N-representability conditions along a potential curve: starting from 4 electrons in 5 orbitals of the molecule CH₄BCl (SMILES BCCl) with its B–C bond stretched to 1.75 Å

We compare three geometries.
A. The molecule CH₄BCl (SMILES BCCl), with its B–C bond stretched from 1.56 to 1.75 Å. Bond lengths in Å: B–H5 1.16.
B. The molecule CH₄BCl, with its B–C bond stretched from 1.56 to 2.40 Å. Bond lengths in Å: B–H5 1.17.
C. The molecule CH₄BCl, with its B–C bond stretched from 1.56 to 3.35 Å. Bond lengths in Å: B–H5 1.17.

We keep 4 electrons in 5 localized RHF/6-31G* orbitals, and freeze the other 28. Filled in the mean field: 1 = σ(B–H5), 2 = σ(B–C). Empty: 3 = σ*(B–C), 4 = p(B), 5 = σ*(B–H5).

H = Σ h_pq E_pq + ½ Σ (pq|rs)(E_pq E_rs − δ_qr E_ps), where E_pq = a_p†a_q + b_p†b_q, and a and b annihilate up and down electrons. Our bounds are for this finite model, defined by these rounded integrals, with h_pq = h_qp, (pq|rs) = (qp|rs) = (rs|pq) and all others zero. Repulsion integrals under 15 were replaced by their mean field. All energies are in millihartree. H leaves out the nuclear repulsion and the frozen electrons' energy, which change with the geometry, so only the gaps can be compared between geometries. Each integral is given at A/B/C.
h11 = −1883/−1821/−1756, h22 = −1885/−1481/−1224, h33 = −1201/−1225/−1150, h44 = −1417/−1318/−1236, h55 = −1062/−989/−922, h12 = −69/−55/3, h13 = −63/−50/−33, h15 = −69/−40/−18, h23 = −91/−113/−117, h25 = −54/−49/−58, h35 = −29/−87/−107
(11|11) = 646/647/645, (11|22) = 317/271/226, (11|33) = 353/330/314, (11|44) = 413/415/417, (11|55) = 598/597/596, (22|22) = 631/498/423, (22|33) = 551/451/366, (22|44) = 384/315/253, (22|55) = 339/282/232, (33|33) = 531/460/390, (33|44) = 406/369/341, (33|55) = 371/339/317, (44|44) = 484/482/481, (44|55) = 420/415/411, (55|55) = 601/598/598
(13|13) = 19/20/22, (14|14) = 35/38/39, (15|15) = 140/139/139, (23|23) = 132/136/140, (24|24) = 21/16/0, (34|34) = 30/24/20, (35|35) = 22/21/21, (45|45) = 30/30/30
(11|12) = 0/0/−18, (11|15) = −51/−46/−42, (11|23) = 72/86/98, (11|25) = 27/32/38, (22|12) = 0/15/0, (22|13) = 31/25/17, (22|15) = 60/43/30, (22|23) = −53/−58/−79, (22|35) = 0/15/17, (33|13) = 21/19/0, (33|15) = 66/59/54, (33|23) = −22/0/0, (44|15) = 73/73/73, (44|23) = 78/94/107, (55|12) = 0/0/−16, (55|15) = −57/−60/−62, (55|23) = 76/87/97, (55|25) = 20/28/36
(12|15) = 0/16/18, (13|35) = 16/16/17, (14|34) = 15/0/0, (14|45) = 29/30/31, (15|23) = 21/23/24, (23|25) = 0/0/17, (24|34) = 24/19/0, (25|35) = 15/0/0

We want one set of conditions that bounds the energy E of the lowest singlet well at all three geometries. Which are needed where? The variational 2-RDM (two-electron reduced density matrix) lower bound, or bootstrap, is a semidefinite program. Its unknowns are the one- and two-body moments (expectation values), and it minimizes ⟨H⟩ under conditions that the true state meets. The moments that it finds, the minimizer, need not be those of any state. They can be taken real, and averaged over spin rotations and the changes of orbitals' signs that leave H unchanged. We start with the sum rules ⟨N⟩ = 4, ⟨E_pq N⟩ = 4⟨E_pq⟩ and ⟨S²⟩ = 0, and with ⟨O†O⟩ ≥ 0 for every O that removes two electrons (the P condition), adds two (Q) or moves one (G). At each step we try further conditions, going on to larger ones, up to a limit, if none gains much. We shortlist them by their results, and from that list keep the cheapest that lowers the largest gap at least nine tenths as much as the best.

For orbital 1, say, α1 = a1†a1, β1 = b1†b1, α1′ = 1 − α1, n1 = E11, m1 = 2 − n1, S1 is its spin, and z1 and d1 project on zero and double occupation. Numbers are computed in floating point unless they are called proved. Proved bounds are rounded outwards. Unproved energies and gains can be off by 1 in their last digit, as we round them so that they add up. Working uses the printed numbers, an expectation value given without working uses the unrounded moments, and a 0 may be a small number rounded.

The upper bounds come from trial states. Their main configurations are given as the number of electrons in each orbital, with their weights rounded down.
At A, the lowest singlet eigenvector is at −5017.460, with 22000 98.2%, 20200 0.88%, 02002 0.65%, 02020 0.10%, 11101 0.03%, 20020 0.02%.
At B, the lowest singlet eigenvector is at −4416.844, with 22000 94.9%, 20200 3.9%, 02002 0.63%, 02020 0.11%, 21100 0.11%, 11101 0.05%.
At C, the lowest singlet eigenvector is at −4052.463, with 22000 87.0%, 20200 10.3%, 21100 1.1%, 02002 0.59%, 20101 0.47%, 02020 0.11%.

Step 1. P, Q and G leave gaps of 0.659, 0.841 and 1.049.

We look at A. We show a few of the moments, rounded, in units of 10⁻⁴. We mostly pick ones that differ a lot from the trial state's, or that a test below depends on.
moment | meaning | trial state | minimizer
d3 | σ*(B–C) doubly occupied | 91 | 95
m1m2 | holes in σ(B–H5) times holes in σ(B–C) | 8 | 161
m1n3 | holes in σ(B–H5) times electrons in σ*(B–C) | 11 | 155
m2n5 | holes in σ(B–C) times electrons in σ*(B–H5) | 7 | 134
S2·S3 | spin correlation of σ(B–C) and σ*(B–C) | −3 | −1
E31² | a pair from σ(B–H5) to σ*(B–C) | −175 | −423
E42² | a pair from σ(B–C) to p(B) | −340 | −477
Against the trial state, the minimizer changes the terms of H that move no electrons by +0.96. Among the others, it saves most on moving a pair from σ(B–H5) to σ*(B–C) (−0.47), then a pair from σ(B–C) to p(B) (−0.29), then a pair from σ(B–C) to σ*(B–C) (−0.17).
With K = n3 + n4 + n5 electrons excited, ⟨K(K − 1)⟩/⟨K⟩ would be 1 for double excitations alone. It is 1.02 in the trial state and 1.85 in the minimizer, whose excitations come in larger bunches.

To find the numbered tests, we scan thousands of simple inequalities at the minimizer, and pick a few that it breaks, favouring short ones with a large estimated gain.

Erdahl's T2 condition is ⟨O†O + OO†⟩ ≥ 0 for any sum O of products of a creator followed by two annihilators. The three-body terms cancel.
(1) This tests the amplitude for moving two electrons from σ(B–H5) and σ*(B–C) to σ(B–C) and σ*(B–H5) with the T2 operators u = b3†b2a3, v = a5†a1a3 and w = b5†b1a3, writing (u,v) for ⟨u†v + vu†⟩.
(u,u) = ⟨β2α3β3′ + β2′α3′β3⟩ = ⟨α3 − β2′α3 + β2′β3 − α3β3⟩ = 96 − 95 + 95 − 95 = 1
(v,v) = ⟨α1α3α5′ + α1′α3′α5⟩ = ⟨α3 − α1′α3 + α1′α5 − α3α5⟩ = 96 − 39 + 70 − 33 = 94
(w,w) = ⟨β1α3β5′ + β1′α3′β5⟩ = ⟨α3 − β1′α3 + β1′β5 − α3β5⟩ = 96 − 39 + 70 − 32 = 95
(u,v) = ⟨a5†b2†b3a1⟩ = 20
(u,w) = ⟨−b2†b5†b3b1⟩ = 17
(v,w) = ⟨a1†b5†b1a5⟩ = 1
For O = 7u − v − w, (O,O) = 49(1) + 94 + 95 − 14(20) − 14(17) + 2(1) = −278, which is impossible. The trial state gives 50.

We look at B.
moment | meaning | trial state | minimizer
z1 | σ(B–H5) empty | 81 | 90
m1m2 | holes in σ(B–H5) times holes in σ(B–C) | 24 | 206
m1n3 | holes in σ(B–H5) times electrons in σ*(B–C) | 34 | 193
E31² | a pair from σ(B–H5) to σ*(B–C) | −241 | −497
E52m1 | an electron from σ(B–C) to σ*(B–H5), times holes in σ(B–H5) | 2 | 33
Against the trial state, the minimizer changes the terms of H that move no electrons by +1.31. Among the others, it saves most on moving a pair from σ(B–H5) to σ*(B–C) (−0.51), then two electrons from σ(B–H5) and σ(B–C) to σ*(B–C) and σ*(B–H5) (−0.45), then a pair from σ(B–C) to p(B) (−0.32).
⟨K(K − 1)⟩/⟨K⟩ is 1.37, against 1.02 in the trial state.

(2) This tests the amplitude for moving an electron from σ(B–C) to σ*(B–H5) with the T2 operators u = b1†a1a2, v = b1†a1a5 and w = b5†a1a3.
(u,u) = ⟨α1β1′α2 + α1′β1α2′⟩ = ⟨β1′ − α1′β1′ + α1′α2′ − β1′α2′⟩ = 93 − 90 + 51 − 52 = 2
(v,v) = ⟨α1β1′α5 + α1′β1α5′⟩ = ⟨α1′ − α1′β1′ − α1′α5 + β1′α5⟩ = 93 − 90 − 75 + 74 = 2
(w,w) = ⟨α1α3β5′ + α1′α3′β5⟩ = ⟨α3 − α1′α3 + α1′β5 − α3β5⟩ = 414 − 49 + 74 − 40 = 399
(u,v) = ⟨−a5†a2α1′ + a5†a2β1′⟩ = −5 + 11 = 6
(u,w) = ⟨−a2†b5†b1a3⟩ = −47
(v,w) = ⟨−a5†b5†b1a3⟩ = −2
For O = 13u − 8v + w, (O,O) = 169(2) + 64(2) + 399 − 208(6) + 26(−47) − 16(−2) = −1573, which is impossible. The trial state gives 222.

We look at C. The unit is now 10⁻⁵.
moment | meaning | trial state | minimizer
z1 | σ(B–H5) empty | 839 | 936
m1m2 | holes in σ(B–H5) times holes in σ(B–C) | 476 | 1589
m1n3 | holes in σ(B–H5) times electrons in σ*(B–C) | 580 | 1399
E52m1 | an electron from σ(B–C) to σ*(B–H5), times holes in σ(B–H5) | 39 | 316
E31E52 | electrons from σ(B–H5) to σ*(B–C) and from σ(B–C) to σ*(B–H5) | 2523 | 4419
Against the trial state, the minimizer changes the terms of H that move no electrons by +1.77. Among the others, it saves most on moving two electrons from σ(B–H5) and σ(B–C) to σ*(B–C) and σ*(B–H5) (−0.75), then a pair from σ(B–H5) to σ*(B–C) (−0.58), then a pair from σ(B–H5) to p(B) (−0.37).

(3) This tests the amplitude for moving an electron from σ(B–C) to σ*(B–H5) with the T2 operators u = b1†a1a2, v = b1†a1a5 and w = b1†a1a3.
(u,u) = ⟨α1β1′α2 + α1′β1α2′⟩ = ⟨β1′ − α1′β1′ + α1′α2′ − β1′α2′⟩ = 963 − 936 + 396 − 398 = 25
(v,v) = ⟨α1β1′α5 + α1′β1α5′⟩ = ⟨α1′ − α1′β1′ − α1′α5 + β1′α5⟩ = 963 − 936 − 787 + 774 = 14
(w,w) = ⟨α1β1′α3 + α1′β1α3′⟩ = ⟨α1′ − α1′β1′ − α1′α3 + β1′α3⟩ = 963 − 936 − 356 + 344 = 15
(u,v) = ⟨−a5†a2α1′ + a5†a2β1′⟩ = −51 + 106 = 55
(u,w) = ⟨−a3†a2α1′ + a3†a2β1′⟩ = −5 + (−10) = −15
(v,w) = ⟨−a5†a3α1′ + a5†a3β1′⟩ = −61 + 83 = 22
For O = 2u − 2v + w, (O,O) = 4(25) + 4(14) + 15 − 8(55) + 4(−15) − 4(22) = −417, which is impossible. The trial state gives 134. Mixing in 417/551 ≈ 76% of the trial state would repair it, so alone it can close at most that much of the gap.

T2′ extends T2 by letting each of its two squares add its own single annihilators, on any of the same orbitals, to O. Braces limit O to some orbitals. Three sets in braces give the orbitals for each of O's three factors. Doublet or quartet limits O to that spin. We can ask that a few orbitals have a positive reduced density matrix, with only the electron numbers and spins that the other orbitals can complete. Its higher moments are new unknowns, shared with any other condition on those orbitals.
A condition's cost is its number of Lagrange multipliers: one for an equation or inequality, and r(r + 1)/2 for each spin block with r rows, which makes 1000 for P, Q and G. Its gain is the rise in the bound when we add it and solve again.
To search for good orbitals for a type of condition, we estimate the gains of many choices at one geometry, solve with up to three of the most promising, and list the best at that geometry. Other candidates may just take the orbitals of a numbered test. In all we solve with 16 conditions, and list 11.
condition | cost | gain at A | gain at B | gain at C | largest gap
(3) alone | 1 | 0.009 | 0.032 | 0.046 | 1.003
(3) with any coefficients | 6 | 0.009 | 0.033 | 0.053 | 0.996
quartet T2 on {1,2,3} | 45 | 0.168 | 0.062 | 0.059 | 0.990
quartet T2 on {1,2,5} | 45 | 0.119 | 0.113 | 0.144 | 0.905
T2 on {3,5}†{3}{1,2} | 46 | 0.146 | 0.000 | 0.001 | 1.048
T2′ on {1}†{1}{2,5} | 58 | 0.007 | 0.021 | 0.030 | 1.019
T2 on {1,5}†{1}{2,3,5} | 99 | 0.065 | 0.100 | 0.125 | 0.924
T2 on {1,3}†{1}{2,3,5} | 99 | 0.044 | 0.068 | 0.125 | 0.924
(1) for every choice of orbitals | 120 | 0.134 | 0.000 | 0.000 | 1.049
quartet T2 on {1,2,5}†{1,3,5}{2,3,5} | 171 | 0.421 | 0.529 | 0.566 | 0.483
density matrices of {1,2,5} and {2,3,5} | 182 | 0.324 | 0.276 | 0.437 | 0.612
We keep quartet T2 on {1,2,5}†{1,3,5}{2,3,5}, and the gaps become 0.238, 0.312 and 0.483.

Step 2. The largest gap is at C. The unit is now 10⁻⁴.
moment | meaning | trial state | minimizer
d4 | p(B) doubly occupied | 14 | 20
m1m2 | holes in σ(B–H5) times holes in σ(B–C) | 48 | 142
m1n3 | holes in σ(B–H5) times electrons in σ*(B–C) | 58 | 126
S2·S4 | spin correlation of σ(B–C) and p(B) | 0 | −8
E51E32 | electrons from σ(B–H5) to σ*(B–H5) and from σ(B–C) to σ*(B–C) | −386 | −443

(4) This tests the amplitude for moving an electron from σ(B–C) to σ*(B–C) with the T2 operators u = b4†a2a4, v = b2†a2a3 and w = b3†a2a3.
(u,u) = ⟨α2α4β4′ + α2′α4′β4⟩ = ⟨α4 − α2′α4 + α2′β4 − α4β4⟩ = 25 − 16 + 11 − 20 = 0
(v,v) = ⟨α2β2′α3 + α2′β2α3′⟩ = ⟨α2′ − α2′β2′ − α2′α3 + β2′α3⟩ = 1173 − 1105 − 1137 + 1080 = 11
(w,w) = ⟨α2α3β3′ + α2′α3′β3⟩ = ⟨α3 − α2′α3 + α2′β3 − α3β3⟩ = 1139 − 1137 + 1080 − 1056 = 26
(u,v) = ⟨−a3†b4†b2a4⟩ = 5
(u,w) = ⟨−a3†b4†b3a4⟩ = 1
(v,w) = ⟨b3†b2α2′ − b3†b2α3⟩ = −255 − (−243) = −12
For O = 3u − 2v − w, (O,O) = 9(0) + 4(11) + 26 − 12(5) − 6(1) + 4(−12) = −44, which is impossible. The trial state gives 6.7.

We solve with 16 conditions, and list 8.
condition | cost | gain at A | gain at B | gain at C | largest gap
(4) alone | 1 | 0.023 | 0.039 | 0.039 | 0.444
quartet T2 on {1,3,5} | 45 | 0.001 | 0.005 | 0.059 | 0.424
(4) for every choice of orbitals | 60 | 0.023 | 0.039 | 0.039 | 0.444
quartet T2 on {1,3,5}†{1,3,5}{2,3,5} | 171 | 0.103 | 0.076 | 0.153 | 0.330
T2 on {2,3}†{1,3}{2,5} | 172 | 0.025 | 0.031 | 0.031 | 0.452
T2 on {1,2,3,5}†{1}{3,5} | 172 | 0.002 | 0.007 | 0.055 | 0.428
density matrices of {1,2,3} and {2,3,4} | 182 | 0.168 | 0.158 | 0.204 | 0.279
T2′ on {1,3,5}†{1}{3,5} | 192 | 0.000 | 0.004 | 0.047 | 0.436
We keep the density matrices of {1,2,3} and {2,3,4}, and the gaps become 0.070, 0.154 and 0.279.

Step 3. The largest gap is at C.
moment | meaning | trial state | minimizer
m1m2 | holes in σ(B–H5) times holes in σ(B–C) | 48 | 96
m1n3 | holes in σ(B–H5) times electrons in σ*(B–C) | 58 | 90
m2n4 | holes in σ(B–C) times electrons in p(B) | 9 | 43
E41² | a pair from σ(B–H5) to p(B) | −715 | −755
E51E32 | electrons from σ(B–H5) to σ*(B–H5) and from σ(B–C) to σ*(B–C) | −386 | −439

T1 is like T2, but for products of three annihilators.
We solve with 10 conditions, and list 4.
condition | cost | gain at A | gain at B | gain at C | largest gap
T1 on {1,2,3} | 37 | 0.000 | 0.000 | 0.000 | 0.279
quartet T2 on {1,3,5} | 45 | 0.000 | 0.007 | 0.031 | 0.248
T2 on {1,2,3}†{3}{2,3,5} | 141 | 0.000 | 0.000 | 0.004 | 0.275
quartet T2 on {1,3,5}†{1,3,5}{2,3,5} | 171 | 0.020 | 0.054 | 0.102 | 0.177
We keep quartet T2 on {1,3,5}†{1,3,5}{2,3,5}, and the gaps become 0.050, 0.100 and 0.177.

Step 4. The largest gap is at C. The unit is now 10⁻⁵.
moment | meaning | trial state | minimizer
n4 | electrons in p(B) | 279 | 376
m2n4 | holes in σ(B–C) times electrons in p(B) | 94 | 336
n4n5 | electrons in p(B) times electrons in σ*(B–H5) | 6 | 116
E41² | a pair from σ(B–H5) to p(B) | −7152 | −7571
E31E52 | electrons from σ(B–H5) to σ*(B–C) and from σ(B–C) to σ*(B–H5) | 2523 | 2930

condition | cost | gain at A | gain at B | gain at C | largest gap
quartet T2 on {2,3,5}†{1,3,5}{2,3,5} | 171 | 0.002 | 0.009 | 0.016 | 0.161
density matrices of {1,2,4} and {2,4,5} | 182 | 0.017 | 0.008 | 0.007 | 0.170
density matrices of {1,4,5} and {2,3,5} | 182 | 0.005 | 0.024 | 0.062 | 0.115
We keep the density matrices of {1,4,5} and {2,3,5}, and the gaps become 0.045, 0.076 and 0.115.

The non-parallelity error, the largest gap less the smallest, has gone from 0.390 to 0.070. For comparison, P, Q and G would leave 0.078, 0.081 and 0.202 with all of T1 at a cost of 875, or 0.001, 0.001 and 0.002 with all of T2′ at a cost of 10455.

For the conditions that we kept, the Lagrange multipliers write H as a constant plus terms with nonnegative expectation values (a sum-of-squares certificate, too long to print). Rounding them and the trial states, checking in exact arithmetic and rounding the result outwards proves −5017.505 ≤ E(A) ≤ −5017.459, −4416.921 ≤ E(B) ≤ −4416.844 and −4052.578 ≤ E(C) ≤ −4052.462.
Evaluating the certificate in the trial state shows where the remaining gap at C is, rounded so as to add up: 0.020 in P, 0.020 in Q, 0.028 in G, 0.016 in quartet T2 on {1,2,5}†{1,3,5}{2,3,5}, 0.012 in the density matrices of {1,2,3} and {2,3,4}, 0.005 in quartet T2 on {1,3,5}†{1,3,5}{2,3,5} and 0.014 in the density matrices of {1,4,5} and {2,3,5}.